Randomly cut springs in a harmonic pyrochlore lattice: the zero-point energy

Atoms of mass 1 on the infinite pyrochlore lattice (corner-sharing tetrahedra) have one displacement x each. A site has 6 neighbours. A bond costs ½K(x_i − x_j)², with K = 1, and each site has a tether 2x². Independently, with probability 1/4, each bond is removed.
Bound the quantum ground-state energy per atom, e, with ħ = 1.

Bounds and ranges, including those in percent, are rounded outwards (lower ends down, upper ends up). Gaps and other percentages come from the printed bounds.

Let ξ = 1 or 0 be the factor on a bond's stiffness, so that ξ_k = ⟨ξᵏ⟩ = 3/4 for every k ≥ 1. With D the force-constant matrix in mass-weighted coordinates, e = ½ tr √D per atom. This is 1.567403 to 1.567404 if every ξ = 1, and 0.999999 to 1.000001 if every ξ = 0. It is jointly concave in the ξ's and, as a trace norm, jointly convex in their square roots. By Jensen's inequality, the uniform crystal with ξ = 3/4 gives e ≤ 1.4482, and that with ξ = 9/16 = ⟨√ξ⟩² gives e ≥ 1.3512. Raising one ξ lowers D^(−1/2), and with it the slope of e in any other, so e is also concave in the probability. Two pure domains thus give e ≥ 3/4 × 1.567403 + 1/4 × 0.999999 ≥ 1.4255.

At most μ₀ = 1 mode per atom can have ω > 0. The moments μ_k = tr Dᵏ per atom are sums over closed walks on the springs. Staying on one has the weight K(1/m_i + 1/m_j), and stepping to another at the same atom ±K/m (a tether is a spring with one end fixed). Using one bond j times brings a factor ξ_j:
μ₁ = 4 + 6ξ₁ = 17/2
μ₂ = 16 + 48ξ₁ + 12ξ₂ + 30ξ₁² = 623/8
μ₃ = 64 + 288ξ₁ + 144ξ₂ + 360ξ₁² + 24ξ₃ + 180ξ₁ξ₂ + 108ξ₁³ = 12085/16
μ₄ = 256 + 1536ξ₁ + 1152ξ₂ + 2880ξ₁² + 384ξ₃ + 2880ξ₁ξ₂ + 1728ξ₁³ + 48ξ₄ + 480ξ₁ξ₃ + 270ξ₂² + 1404ξ₁²ξ₂ + 180ξ₁⁴ = 488713/64

Now 2e sums ω over the modes, and μ_k sums ω²ᵏ. By Hölder's inequality, e ≤ ½√(μ₀μ₁) ≤ 1.4578 and e ≥ ½√(μ₁³/μ₂) ≥ 1.4041. Polynomials that are nonnegative for ω ≥ 0 and have no odd power beyond ω, summed over the modes, do better:
(ω − 3)⁴(ω² + 12ω + 45) = ω⁶ − 45ω⁴ + 1215ω² − 3888ω + 3645 ≥ 0, so 7776e ≤ 3645μ₀ + 1215μ₁ − 45μ₂ + μ₃, or e ≤ 1.4434.
ω(ω − 3)⁴(ω³ + 12ω² + 52.2ω + 86.4) = ω⁸ − 37.8ω⁶ + 567ω⁴ − 5103ω² + 6998.4ω ≥ 0, so 13996.8e ≥ 5103μ₁ − 567μ₂ + 37.8μ₃ − μ₄, or e ≥ 1.4385.

Such polynomials with n double roots need the moments up to μ_2n, and the best roots are Gauss nodes. The moments are exact, from an expansion in the fluctuations of ξ with the listed number of terms.
n | μ_2n/μ_(2n−1) | terms | e ≥ | e ≤ | gap/upper bound | seconds from n − 1 to n
2 | 10.1 | 214 | 1.44061 | 1.44283 | 0.15% | 0.004
3 | 10.6 | 2304 | 1.442417 | 1.442531 | 0.0079% | 0.01
4 | 11.0 | 23709 | 1.442513 | 1.442521 | 0.00055% | 0.09
In all, 1.442513 ≤ e ≤ 1.442521.

The random mixture lies 1.189% to 1.191% above two pure domains. At other probabilities, with n = 5:
probability | μ₁ | μ₂ | e ≥ | e ≤ | excess over domains
0.1 | 9.4 | 94.3 | 1.518537 | 1.518538 | 0.521% to 0.522%
0.5 | 7 | 53.5 | 1.307642 | 1.307643 | 1.864% to 1.866%
0.75 | 5.5 | 32.875 | 1.160840 | 1.160842 | 1.662% to 1.664%
0.9 | 4.6 | 22.3 | 1.066156 | 1.066157 | 0.890% to 0.892%